Two electrons in a prolate quantum dot

Two electrons in a trap with frequencies 2, 2 and 1 have the relative Hamiltonian H = p² + ¼[4(x² + y²) + z²] + λ/r on ℝ³, in oscillator units, with λ = 2. E₁ ≤ E₂ ≤ … are its singlet levels that are odd in z, with angular momentum 3 about that axis.

Bounds, including ρ, are rounded outwards (lower ones down, upper ones up). Gaps come from the printed numbers.

At λ = 0, the levels (i + ½) + 2(j + 1), with i odd and j = 3, 5, …, begin with 9.5 at (1, 3), 11.5 at (3, 3), 13.5 at (1, 5), 13.5 at (5, 3) and 15.5 at (3, 5). The tangent 2/r ≥ 3/2.73 − r²/2.73³ takes 0.1966 off each squared trap frequency, leaving modes 0.8963 and 1.9502. So E₁ ≥ 10.244 from 1.0989 + 1.5 × 0.8963 + 4 × 1.9502 and E₂ ≥ 12.036 from 1.0989 + 3.5 × 0.8963 + 4 × 1.9502.

Trial functions are rᵏ Y(l, m = 3) exp(−0.35r²), with θ the angle from the z axis and |l| ≤ k ≤ D. H sends rᵏ to [l(l + 1) − k(k + 1)]rᵏ⁻² + λrᵏ⁻¹ + (1.4k + 2.1)rᵏ + (0.51 − 0.75 cos²θ)rᵏ⁺², and between l = 4, 6 and 8, cos²θ has diagonal 3/11, 13/33, 25/57 and couplings √(48/1573) and √(88/1989).

Levels rise with λ, and if Eₙ₊₁ ≥ ρ, a state with mean η < ρ and variance σ² proves Eₙ ≥ η − σ²/(ρ − η). So start from E₅ ≥ 15.5, and raise λ while the Ritz value of E₄ (D = 28) stays under that.
λ | Ritz values just below η | η − σ²/(ρ − η) | from here on
2 | 10.30, 12.18, 14.10 | 14.2511 − (3.6×10⁻¹⁰)/(15.5 − 14.2511) | E₄ ≥ 14.251

At λ = 2, take ρ = 14.251. On the lowest three Ritz vectors, each negative eigenvalue μ of H − ρ against (H − ρ)² gives one of Lehmann's lower bounds ρ + 1/μ, from E₃ down. E₁'s gap is relative to its Coulomb shift 0.805.
D | functions | E₃ | E₂ | E₁ | σ² for E₁ | gap | time
6 | 4 | [11.68, 14.96] | [10.27, 12.91] | ≤ 10.386 | 0.45 | – | 6 ms
8 | 9 | [12.03, 14.39] | [10.30, 12.35] | ≤ 10.315 | 0.077 | – | 10 ms
12 | 25 | [12.18, 14.17] | [10.30, 12.19] | [10.06, 10.31] | 0.00087 | 31% | 20 ms
16 | 49 | [14.00, 14.11] | [12.17881, 12.17907] | [10.3048467, 10.3048480] | 4.6×10⁻⁶ | 0.00016% | 30 ms
24 | 121 | [14.1037597, 14.1037693] | [12.179033407, 12.179033414] | [10.304847752, 10.304847753] | 4.6×10⁻¹¹ | 1.2×10⁻⁷% | 70 ms
For E₁ alone, ρ = 12.036 would have served too. E₁'s trial state has weights 0.8505, 0.1352, 0.0132, 0.0010 in l = 4, 6, 8, 10, and under 0.0001 in each other l.